Density-matrix bounds for the aminoxyl radical (H₂NO) as the N–O bond stretches, (5e, 4o)

The model geometry is Cs, with these bond lengths in Å: N–O 1.26; each N–H 1.02. Angles: H1–N–H2 118°, H1–N–O 120°. From there N–O is set to r = 1.1, 1.26, 1.5, 1.8, 2.1, 2.5 and 3.1 Å, the pieces moving rigidly. At each point H is the Coulomb Hamiltonian of 5 electrons in the 4 natural orbitals of a ²A′ CASSCF/cc-pVDZ solution, with 6 inner orbitals (4 a′, 2 a″) kept full. This finite model is defined by its integrals in double precision, and its lower bounds say nothing about the continuum.

Orbitals at 1.26 Å (Cs labels; main atomic weights):
1 (a′): π(N–O); N 2p 64%, O 2p 35%
2 (a′): σ(N–O); O 2p 55%, N 2p 36%
3 (a′): π*(N–O); O 2p 64%, N 2p 34%
4 (a′): σ*(N–O); O 2p 37%, N 2p 33%

E(r) is H's lowest doublet eigenvalue, in millihartree (mEh) from −130.396 hartree. The correlation energy will mean its depth below Φ, the high-spin determinant of these orbitals with most weight in that state. How do the lower bounds hold up along this path, and what do they prove about its shape?

Energy bounds are rounded outwards (lower ones down, upper ones up). The gaps and percentages that follow come from the printed numbers, and are rounded up where marked ≤.

⟨H⟩ is linear in the one- and two-electron density matrices (the moments), so its minimum under conditions that every state obeys is a lower bound, here certified in interval arithmetic. The minimizing moments are called the optimum. With annihilators a, occupations n = a†a and their total N, ⟨B†B⟩ ≥ 0 for any linear combination B of monomials aa (D), a†a† (Q) or a†a (G). For aaa (T1) or a†aa (T2), the three-electron terms cancel in ⟨B†B + BB†⟩ ≥ 0. With S_z = S = 1/2, the sum rules are ⟨X(N↑ − 3)⟩ = ⟨X(N↓ − 2)⟩ = ⟨XS₊⟩ = 0 for X = 1 or a†a.

Full CI gives the trial state Ψ (²A′), which is numerically exact, so the gaps below are the lower bounds' own slack.
r | natural occupations | weight of Φ | correlation energy | E ≤
1.1 Å | 1.99 1.99 1.01 0.02 | 0.99 | 29.8 | 11.320
1.26 Å | 1.99 1.97 1.01 0.03 | 0.98 | 43.0 | −42.941
1.5 Å | 1.97 1.93 1.03 0.07 | 0.95 | 64.9 | −17.506
1.8 Å | 1.96 1.82 1.04 0.18 | 0.89 | 91.8 | 41.622
2.1 Å | 1.99 1.35 1.01 0.65 | 0.59 | 173 | 65.405
2.5 Å | 2.00 1.09 1.00 0.91 | 0.42 | 258 | 53.876
3.1 Å | 2.00 1.03 1.00 0.97 | 0.39 | 300 | 50.239
At 2.1 Å, 2.5 Å and 3.1 Å, Φ is a poor reference. It may lie well above the Hartree–Fock determinant, which would make the relative gaps there look smaller.

Lower bounds, with each gap as a share of the correlation energy:
r | DQ | DQG | DQG+T1 | DQG+T1+T2
1.1 Å | −23.9 (118%) | 11.087 (0.78%) | 11.319 (≤ 0.0034%) | 11.319 (≤ 0.0034%)
1.26 Å | −99.0 (130%) | −43.614 (1.6%) | −42.942 (≤ 0.0024%) | −42.942 (≤ 0.0024%)
1.5 Å | −115.0 (150%) | −19.489 (3.1%) | −17.507 (≤ 0.0016%) | −17.507 (≤ 0.0016%)
1.8 Å | −105.7 (160%) | 38.82 (3.1%) | 41.476 (0.16%) | 41.621 (≤ 0.0011%)
2.1 Å | −118.1 (106%) | 64.844 (0.32%) | 65.305 (0.058%) | 65.404 (≤ 0.00058%)
2.5 Å | −114.6 (65%) | 53.863 (0.0050%) | 53.875 (≤ 0.00039%) | 53.875 (≤ 0.00039%)
3.1 Å | 48.859 (0.46%) | 50.238 (≤ 0.00034%) | 50.238 (≤ 0.00034%) | 50.238 (≤ 0.00034%)
mean seconds | 0.04 | 0.08 | 0.08 | 0.2

Next is the DQG optimum, uncertified. An eigenvalue is the least value of a condition's mean square over B with coefficients of norm 1 (– if above −10⁻⁵). Points where its gap is at most 0.002 mEh are left out.
r | DQG gap | largest difference from Ψ's occupations | T1 eigenvalue | T2 eigenvalue | gap closed by T1
1.1 Å | 0.233 | 0.0004 | −0.00016 | −0.00019 | 99.6%
1.26 Å | 0.673 | 0.0014 | −0.00061 | −0.00067 | 99.9%
1.5 Å | 1.983 | 0.0061 | −0.0028 | −0.0030 | 99.9%
1.8 Å | 2.802 | 0.016 | −0.0077 | −0.0087 | 95%
2.1 Å | 0.561 | 0.015 | −0.0042 | −0.0060 | 82%
2.5 Å | 0.013 | 0.0002 | −0.00010 | −0.00011 | 92%

At 1.26 Å, Ψ has the leading weights |2210⟩ 0.978, |1121⟩ 0.013, |2012⟩ 0.0078 (digits are occupations of that point's natural orbitals, in order). The DQG optimum violates T1, for example on orbitals 1 [π(N–O)], 2 [σ(N–O)], 3 [π*(N–O)] and 4 [σ*(N–O)]. Take B₁ = a₄↓a₄↑a₃↓ and B₂ = a₄↓a₂↑a₁↓ (braces are anticommutators).
rounded mean of | Ψ | DQG
{B₁†, B₁} = n₃↓n₄↑n₄↓ + (1−n₃↓)(1−n₄↑)(1−n₄↓) = 1 − n₃↓ − n₄↑ − n₄↓ + n₃↓n₄↑ + n₃↓n₄↓ + n₄↑n₄↓ | 0.97826 | 0.97752
{B₂†, B₂} = n₁↓n₂↑n₄↓ + (1−n₁↓)(1−n₂↑)(1−n₄↓) | 0.00790 | 0.00822
{B₁†, B₂} = [n₄↓ + (1−n₄↓)]a†₃↓a†₄↑a₂↑a₁↓ = a†₃↓a†₄↑a₂↑a₁↓ | −0.08785 | −0.09064
In the last column the cross term's size exceeds the Cauchy–Schwarz limit √(0.97752×0.00822) = 0.08964. For B = B₁ + 10B₂, ⟨B†B + BB†⟩ = 0.97752 + 100×0.00822 − 20×0.09064 = −0.01328, against 0.01126 in Ψ. Alone, this 2×2 block gives E ≥ −43.576, closing 5.6% of the gap.

At 1.8 Å, where the DQG gap is largest in mEh, Ψ has the leading weights |2210⟩ 0.886, |2012⟩ 0.064, |1121⟩ 0.029. The DQG optimum violates T1, for example on orbitals 1 [π(N–O)], 2 [σ(N–O)], 3 [π*(N–O)] and 4 [σ*(N–O)]. Take B₁ = a₂↓a₂↑a₁↓, B₂ = a₄↑a₃↓a₂↓ and B₃ = a₄↓a₃↓a₂↑.
rounded mean of | Ψ | DQG
{B₁†, B₁} = n₁↓n₂↑n₂↓ + (1−n₁↓)(1−n₂↑)(1−n₂↓) = 1 − n₁↓ − n₂↑ − n₂↓ + n₁↓n₂↑ + n₁↓n₂↓ + n₂↑n₂↓ | 0.8908 | 0.8778
{B₂†, B₂} = n₂↓n₃↓n₄↑ + (1−n₂↓)(1−n₃↓)(1−n₄↑) | 0.0184 | 0.0247
{B₃†, B₃} = n₂↑n₃↓n₄↓ + (1−n₂↑)(1−n₃↓)(1−n₄↓) | 0.0137 | 0.0165
{B₁†, B₂} = [n₂↓ + (1−n₂↓)]a†₁↓a†₂↑a₄↑a₃↓ = a†₁↓a†₂↑a₄↑a₃↓ | −0.1264 | −0.1511
{B₁†, B₃} = −[n₂↑ + (1−n₂↑)]a†₁↓a†₂↓a₄↓a₃↓ = −a†₁↓a†₂↓a₄↓a₃↓ | 0.0903 | 0.1192
{B₂†, B₃} = [n₃↓ + (1−n₃↓)]a†₂↓a†₄↑a₄↓a₂↑ = a†₂↓a†₄↑a₄↓a₂↑ | −0.0117 | −0.0164
For B = B₁ + 4B₂ − 3B₃, the last column gives ⟨B†B + BB†⟩ = 0.8778 + 16×0.0247 + 9×0.0165 − 8×0.1511 − 6×0.1192 + 24×0.0164 = −0.1089, against 0.0363 in Ψ. Alone, this 3×3 block gives E ≥ 39.12, closing 11% of the gap.

One point's lower bound and another's upper bound enclose E(3.1 Å) − E(1.26 Å), which the trial energies put at 93.18.
conditions | at least | at most | width over that
DQG | 50.238 − (−42.941) = 93.179 | 50.239 − (−43.614) = 93.853 | 0.72%
DQG+T1 | 50.238 − (−42.941) = 93.179 | 50.239 − (−42.942) = 93.181 | 0.0021%
DQG+T1+T2 | 50.238 − (−42.941) = 93.179 | 50.239 − (−42.942) = 93.181 | 0.0021%
DQG proves that 1.26 Å is the lowest of these points in this orbital space, whereas DQ cannot rule out 1.5 Å, 1.8 Å, 2.1 Å or 2.5 Å.